Moment hierarchy for the spin-1/2 XY model in a field on a modulated face-centred cubic lattice, J = (0.4, 0.5, 1), h = 3.5

Spins 1/2 with Pauli matrices X, Y, Z sit on an infinite face-centred cubic lattice with a periodic pattern of couplings. Its 3D cell has two sites (A, B), and A(1,0,0) is A shifted by (1,0,0) cells. Each cell's twelve bonds form three symmetry classes:
class 1, J₁ = 0.4: A–A(1,0,0), A–A(0,1,0) (making sheets)
class 2, J₂ = 0.5: A–B, A–B(1,0,0), A–B(0,−1,0), A–B(0,0,−1), A–B(1,−1,0), A–B(1,0,−1), A–B(0,−1,−1), A–B(1,−1,−1) (making a connected net)
class 3, J₃ = 1: B–B(1,0,0), B–B(0,1,0) (making sheets)
H = Σ J (XᵢXⱼ + YᵢYⱼ) − h Σ Zᵢ counts each bond once, with h = 3.5. Bound the ground-state energy per site, e.

Bounds and proved ranges are rounded outwards (lower ends down, upper ends up), and a tiny safety margin can shift even round values. Gaps and percentages come from the printed numbers.

Let t₁, t₂, t₃ be the means of ⟨XX + YY⟩ over each class and m(A), m(B) those of ⟨Z⟩ over each letter's sites. Then e = 0.4 t₁ + 2t₂ + t₃ − 1.75 m(A) − 1.75 m(B). Averaged over spin rotations about z, a bond has ⟨XX⟩ = ⟨YY⟩ = t/2. Squares give a first bound. Products are symmetrized, so that anticommuting strings cancel, and a string outside H is bounded by ±1.
Call A site 0 and A(1,0,0), A(−1,0,0), A(0,1,0), A(0,−1,0), B, B(1,0,0), B(0,−1,0), B(0,0,−1), B(1,−1,0), B(1,0,−1), B(0,−1,−1), B(1,−1,−1) sites 1 to 12, with T₁ = X₀X₁+X₀X₂+X₀X₃+X₀X₄+Y₀Y₁+Y₀Y₂+Y₀Y₃+Y₀Y₄, T₂ = X₀X₅+X₀X₆+X₀X₇+X₀X₈+X₀X₉+X₀X₁₀+X₀X₁₁+X₀X₁₂+Y₀Y₅+Y₀Y₆+Y₀Y₇+Y₀Y₈+Y₀Y₉+Y₀Y₁₀+Y₀Y₁₁+Y₀Y₁₂ and T₃ = Z₀. For V = −1.29 − 0.05 T₁ − 0.07 T₂ + T₃,
  0 ≤ V² = 1.6641 + 0.129 T₁ + 0.1806 T₂ − 2.58 T₃ + 0.0025 T₁² + 0.007 T₁T₂ − 0.1 T₁T₃ + 0.0049 T₂² − 0.14 T₂T₃ + T₃².
On average T₁ = 4t₁, T₂ = 8t₂, T₃ = m(A), T₁² ≤ 40, T₁T₂ ≤ 32 + 16t₂, T₁T₃ = 0, T₂² ≤ 112 + 16t₃, T₂T₃ = 0 and T₃² = 1, so 0.516 t₁ + 1.5568 t₂ + 0.0784 t₃ − 2.58 m(A) ≥ −3.5369.
Call B site 0 and A, A(−1,0,0), A(0,1,0), A(0,0,1), A(−1,1,0), A(−1,0,1), A(0,1,1), A(−1,1,1), B(1,0,0), B(−1,0,0), B(0,1,0), B(0,−1,0) sites 1 to 12, with T₁ = X₀X₁+X₀X₂+X₀X₃+X₀X₄+X₀X₅+X₀X₆+X₀X₇+X₀X₈+Y₀Y₁+Y₀Y₂+Y₀Y₃+Y₀Y₄+Y₀Y₅+Y₀Y₆+Y₀Y₇+Y₀Y₈, T₂ = X₀X₉+X₀X₁₀+X₀X₁₁+X₀X₁₂+Y₀Y₉+Y₀Y₁₀+Y₀Y₁₁+Y₀Y₁₂ and T₃ = Z₀. For V = −1.57 − 0.06 T₁ − 0.14 T₂ + T₃,
  0 ≤ V² = 2.4649 + 0.1884 T₁ + 0.4396 T₂ − 3.14 T₃ + 0.0036 T₁² + 0.0168 T₁T₂ − 0.12 T₁T₃ + 0.0196 T₂² − 0.28 T₂T₃ + T₃².
On average T₁ = 8t₂, T₂ = 4t₃, T₃ = m(B), T₁² ≤ 112 + 16t₁, T₁T₂ ≤ 32 + 16t₂, T₁T₃ = 0, T₂² ≤ 40, T₂T₃ = 0 and T₃² = 1, so 0.0576 t₁ + 1.776 t₂ + 1.7584 t₃ − 3.14 m(B) ≥ −5.1897.
Multiplying by 0.67 and 0.5388 and adding gives e ≥ −5.16594 + R, with the remainder R = 0.02325 t₁ + 0.00004 t₂ + 0.00005 t₃ − 0.0214 m(A) − 0.05817 m(B) (rounded away from zero). Since t₁ ≥ −2, t₂ ≥ −2, t₃ ≥ −2, m(A) ≤ 1 and m(B) ≤ 1, R ≥ −0.12625. So e ≥ −5.2922.

Any state bounds e from above. These repeat a unit along the given cell vectors, perhaps with commuting or disjoint gates on top, so that interval arithmetic can evaluate them on the infinite lattice.
optimized unit | repeated by | e ≤
four unentangled spins | (1,1,0) (1,−1,0) (0,0,1) | −3.5156
four spins with 24 commuting gates exp(−iθSᶻSᶻ), one a bond, in local axes | (1,1,0) (1,−1,0) (0,0,1) | −3.5204
one 16-site cluster | (2,0,−1) (1,1,1) (0,2,−1) | −3.5192
one 16-site cluster joined by four 4-site gates | (2,−2,0) (1,1,1) (1,1,−1) | −3.5217

The matrix ⟨P†Q⟩ over any list of operators is positive semidefinite in every state. A ground state averaged over symmetries keeps its energy, so entries can be equated under translations and 16 point operations, and many vanish or coincide by spin symmetries and time reversal. Optimizing over the remaining entries, or moments, is a semidefinite program, whose dual certificate is verified in interval arithmetic. Lists are centred on A and B, with 1 included, and reach is the sum of an operator's sites' distances from the centre, in bonds. For example, with A, A(1,0,0), B, A(−1,0,0) as sites 0 to 3, the matrix's real part includes
P \ Q | X₀ | X₁ | X₂ | iZ₀Y₂ | iZ₀Y₃
X₀ | 1 | (1/2)t₁ | (1/2)t₂ | (1/2)t₂ | (1/2)t₁
X₁ | (1/2)t₁ | 1 | ⟨X₁X₂⟩ | 0 | 0
X₂ | (1/2)t₂ | ⟨X₁X₂⟩ | 1 | −⟨Z₀Z₂⟩ | 0
iZ₀Y₂ | (1/2)t₂ | 0 | −⟨Z₀Z₂⟩ | 1 | (1/2)t₂
iZ₀Y₃ | (1/2)t₁ | 0 | 0 | (1/2)t₂ | 1

rung | operators added (how many at each centre) | moments | e ≥ | relative gap to −3.5217 | uncertified t₁, t₂, t₃, m(A), m(B) | seconds
1 | X, Y, Z to reach 1 (39+39); H's own bond strings to reach 1 (24+24) | 50 | −3.6216 | 2.8% | 0.01, −0.01, −1.10, 1.00, 0.43 | <0.1
2 | X, Y, Z to reach 2 (165+165); H's own bond strings to reach 2 (72+72) | 326 | −3.6194 | 2.8% | 0.01, −0.01, −1.04, 1.00, 0.47 | 0.8
3 | other Pauli strings on bonds to reach 2 (252+252) | 999 | −3.5631 | 1.2% | −0.0004, −0.001, −0.54, 1.00, 0.72 | 5
4 | X, Y, Z to reach 3 (441+441); H's own bond strings to reach 3 (240+240) | 2339 | −3.5482 | 0.75% | −0.001, −0.003, −0.50, 1.00, 0.74 | 43

Starting from rung 3's −3.5631, each group of operators is either dropped or extended by one shell, and the extensions' gains were used to choose rung 4:
operators | e ≥ if dropped | next reach (how many) | moments | e ≥ if extended
X, Y, Z | −3.6001 | 3 (441+441) | 1641 | −3.5513
H's own bond strings | −3.5646 | 3 (240+240) | 1657 | −3.5626
other Pauli strings on bonds | −3.6194 | not run | – | –
Dropping other Pauli strings on bonds costs most, 0.0563 or 136% of that rung's gap. Of the extensions that were run, that of X, Y, Z gains most, 0.0118 or 29% of that rung's gap.

Rung 4 raises the −5.2922 worked out above to −3.5482, with a separate certificate that isn't printed. So −3.5482 ≤ e ≤ −3.5217, which is 0.0061 to 0.0326 below the unentangled state's −3.5156. Minimizing and maximizing a mean under rung 3 and e ≤ −3.5217 bounds it too.
symmetry-averaged mean | rung 4, uncertified | best trial state | proved range
t₁ | −0.001 | 0.000 | −0.090 to 0.054
t₂ | −0.003 | −0.0003 | −0.044 to 0.010
t₃ | −0.501 | −0.318 | not run
m(A) | 0.998 | 1.000 | not run
m(B) | 0.739 | 0.831 | 0.511 to 0.914
XX on A–A(0,0,1) (2 steps) | 0.002 | not run | −0.044 to 0.050
XX on A–A(1,1,0) (2 steps) | 0.0002 | not run | −0.025 to 0.045
XX on A–B(0,0,1) (3 steps) | −0.002 | not run | −0.023 to 0.015
XX on A–B(−1,1,0) (3 steps) | −0.004 | not run | not run

At other values of h, rung 3 and a state with commuting gates, its repeating unit and angles chosen afresh for each row, give these bounds, beside some of the rung's uncertified means:
h | e ≥ | e ≤ | relative gap | m(A) | m(B) | XX on A–A(0,0,1)
0.5 | −1.7767 | −1.5924 | 12% | 0.27 | 0.08 | 0.01
1.5 | −2.1125 | −1.9697 | 7.2% | 0.74 | 0.27 | 0.13
2.5 | −2.7735 | −2.6749 | 3.7% | 0.98 | 0.47 | 0.01
4.5 | −4.5001 | −4.4999 | 0.0044% | 1.00 | 1.00 | 0.00
5.5 | −5.5001 | −5.4999 | 0.0036% | 1.00 | 1.00 | 0.00
7.5 | −7.5001 | −7.4999 | 0.0027% | 1.00 | 1.00 | 0.00